Sturmian bounds for H₇⁶⁺ as a piece of the body-centred cubic lattice

Nuclei 1–7, each of charge 1, are fixed at (0,1,1), (0,3,1), (1,0,0), (1,2,0), (1,2,2), (2,1,1) and (3,2,2), in units of 1.5/√3. An electron in ℝ³, at distances r₁, …, r₇ from them, has H = −½Δ − 1/r₁ − … − 1/r₇ in atomic units. We enclose its ground energy E.

Bounds are rounded outwards (lower ones down, upper ones up), and the ratios Mv/v up for E's lower bound and down for its upper one. Gaps and percentages of −E come from the printed bounds.

The point group is C₁, and no two sites are equivalent. The table gives the distances Rᵢⱼ, the potential of the other charges Zⱼ, and ⟨H⟩ (rounded up) in each nucleus's own 1s orbital. Distances, overlaps and matrices are shown rounded, but used unrounded.
site | to 1 | to 2 | to 3 | to 4 | to 5 | to 6 | to 7 | Σ Zⱼ/Rᵢⱼ | 1s energy
1 | 0 | 1.73 | 1.5 | 1.5 | 1.5 | 1.73 | 2.87 | 3.50 | −3.65
2 | 1.73 | 0 | 2.87 | 1.5 | 1.5 | 2.45 | 2.87 | 3.02 | −3.28
3 | 1.5 | 2.87 | 0 | 1.73 | 2.45 | 1.5 | 3 | 3.00 | −3.26
4 | 1.5 | 1.5 | 1.73 | 0 | 1.73 | 1.5 | 2.45 | 3.56 | −3.70
5 | 1.5 | 1.5 | 2.45 | 1.73 | 0 | 1.5 | 1.73 | 3.56 | −3.70
6 | 1.73 | 2.45 | 1.5 | 1.5 | 1.5 | 0 | 1.5 | 3.65 | −3.76
7 | 2.87 | 2.87 | 3 | 2.45 | 1.73 | 1.5 | 0 | 2.68 | −3.02
Site 6 gives E ≤ −3.76, and merging all 7 units of charge gives E ≥ −24.5.

In the inner product of −½Δ + k²/2, k/rᵢ = Σₙ Pᵢₙ/n, where Pᵢₙ projects on the n² Sturmians of shell n about site i (hydrogen orbitals, all with exponent k). So H ≥ −k²/2 exactly when K = Σ ZᵢPᵢₙ/n is at most k (Birman–Schwinger). Past shell N, replacing 1/n by 1/(N+1) raises K and gives a lower bound on E, while replacing it by 0 gives an upper bound. As Σₙ Pᵢₙ = 1, either leaves a finite matrix.

For N = 1, K ≤ 3.5 + ½Σ ZᵢPᵢ₁, and that sum's nonzero eigenvalues are those of Mᵢⱼ = S(Rᵢⱼ)Zⱼ, with the overlap S(R) = (1+kR)e^(−kR). For a positive v, the top one lies between the least and greatest (Mv)ᵢ/vᵢ (Collatz–Wielandt). At k = 4.1, S(1.5) = 0.015, S(1.73) = 0.0067 and the rest are under 0.0005. Here are M and a v:
M | 1 | 2 | 3 | 4 | 5 | 6 | 7 | v | Mv/v
1 | 1 | 0.007 | 0.015 | 0.015 | 0.015 | 0.007 | <0.001 | 1 | 1.060
2 | 0.007 | 1 | <0.001 | 0.015 | 0.015 | <0.001 | <0.001 | 1 | 1.038
3 | 0.015 | <0.001 | 1 | 0.007 | <0.001 | 0.015 | <0.001 | 1 | 1.038
4 | 0.015 | 0.015 | 0.007 | 1 | 0.007 | 0.015 | <0.001 | 1 | 1.060
5 | 0.015 | 0.015 | <0.001 | 0.007 | 1 | 0.015 | 0.007 | 1 | 1.060
6 | 0.007 | <0.001 | 0.015 | 0.015 | 0.015 | 1 | 0.015 | 1 | 1.069
7 | <0.001 | <0.001 | <0.001 | <0.001 | 0.007 | 0.015 | 1 | 1 | 1.023
So K ≤ 3.5 + 1.069/2 ≤ 4.1, and E ≥ −8.405.
For the upper bound, K ≥ Σ ZᵢPᵢ₁. At k = 1.9, S(1.5) = 0.223, S(1.73) = 0.160, S(2.45) = 0.054, S(2.87) = 0.028 and S(3) = 0.022. Here are M and a v:
M | 1 | 2 | 3 | 4 | 5 | 6 | 7 | v | Mv/v
1 | 1 | 0.160 | 0.223 | 0.223 | 0.223 | 0.160 | 0.028 | 23 | 1.936
2 | 0.160 | 1 | 0.028 | 0.223 | 0.223 | 0.054 | 0.028 | 18 | 1.904
3 | 0.223 | 0.028 | 1 | 0.160 | 0.054 | 0.223 | 0.022 | 18 | 1.906
4 | 0.223 | 0.223 | 0.160 | 1 | 0.160 | 0.223 | 0.054 | 24 | 1.905
5 | 0.223 | 0.223 | 0.054 | 0.160 | 1 | 0.223 | 0.160 | 23 | 1.928
6 | 0.160 | 0.054 | 0.223 | 0.223 | 0.223 | 1 | 0.223 | 24 | 1.917
7 | 0.028 | 0.028 | 0.022 | 0.054 | 0.160 | 0.223 | 1 | 13 | 1.911
So K reaches 1.904 ≥ 1.9, and E ≤ −1.805.

More shells, with k tuned, give these bounds in interval arithmetic.
N | functions | tail 7/(N+1) | lower | upper | gap/(−E) | time
1 | 7 | 7/2 | −8.12 | −1.82 | 140% | 20 ms
2 | 35 | 7/3 | −5.16 | −2.99 | 48% | 20 ms
3 | 98 | 7/4 | −4.65 | −3.89 | 17% | 30 ms
4 | 210 | 7/5 | −4.56 | −4.34 | 4.9% | 80 ms
6 | 637 | 1 | −4.531 | −4.502 | 0.64% | 0.3 s
8 | 1428 | 7/9 | −4.525 | −4.512 | 0.29% | 2.7 s
9 | 1995 | 7/10 | −4.5234 | −4.5143 | 0.20% | 7.5 s
From N = 6 to 9 the gap falls like N^−2.9. The upper bound passes site 6's −3.76 by N = 3. An uncertified Ritz calculation in 337 Gaussians gives −4.5202.

A cut only misprices the weight beyond it. Here, uncertified, are the N = 9 trial state's weights ⟨Pᵢₙ⟩ in percent, the Gaussians' ⟨1/rᵢ⟩ = −∂E/∂Zᵢ, and the same derivative of the N = 2 lower bound.
site | n=1 | 2 | 3 | 4 | 5 | 6 | n>6 | ⟨1/rᵢ⟩ | at N=2
1 | 17.0 | 35.0 | 34.5 | 11.2 | 0.7 | 0.6 | 1.0 | 0.895 | 1.25
2 | 5.3 | 18.6 | 35.3 | 28.9 | 8.7 | 1.4 | 1.8 | 0.649 | 1.01
3 | 5.1 | 18.4 | 35.3 | 29.3 | 8.9 | 1.3 | 1.7 | 0.646 | 1.01
4 | 19.3 | 36.9 | 33.0 | 9.0 | 0.4 | 0.5 | 0.9 | 0.933 | 1.26
5 | 17.8 | 34.6 | 33.4 | 11.8 | 1.0 | 0.5 | 0.9 | 0.902 | 1.22
6 | 19.9 | 35.1 | 31.8 | 10.9 | 1.0 | 0.4 | 0.9 | 0.930 | 1.25
7 | 1.6 | 8.2 | 24.2 | 34.7 | 22.4 | 6.1 | 2.8 | 0.513 | 0.882
So ⟨−½Δ⟩ ≈ −4.520 + 0.895 + 0.649 + 0.646 + 0.933 + 0.902 + 0.930 + 0.513 ≈ 0.95. Cutting only some sites from 6 shells to 2 drops the lower bound from −4.531 to −4.687 for {7} (3.5% of −E), −4.622 for {2} (2.0%), −4.622 for {3} (2.0%), −4.563 for {5} (0.71%), −4.561 for {1} (0.66%), −4.561 for {6} (0.66%) and −4.556 for {4} (0.55%).

Changing the charge of {6}, at N = 6:
charge | E
0.25 | [−3.922, −3.893]
0.5 | [−4.109, −4.081]
0.75 | [−4.310, −4.282]
1 | [−4.531, −4.502]
1.25 | [−4.782, −4.746]
1.5 | [−5.077, −5.023]
E is concave in it, with slope −⟨1/r₆⟩. So the chords from 1 to 0.5 and 1.25 prove 0.78 ≤ ⟨1/r₆⟩ ≤ 1.12.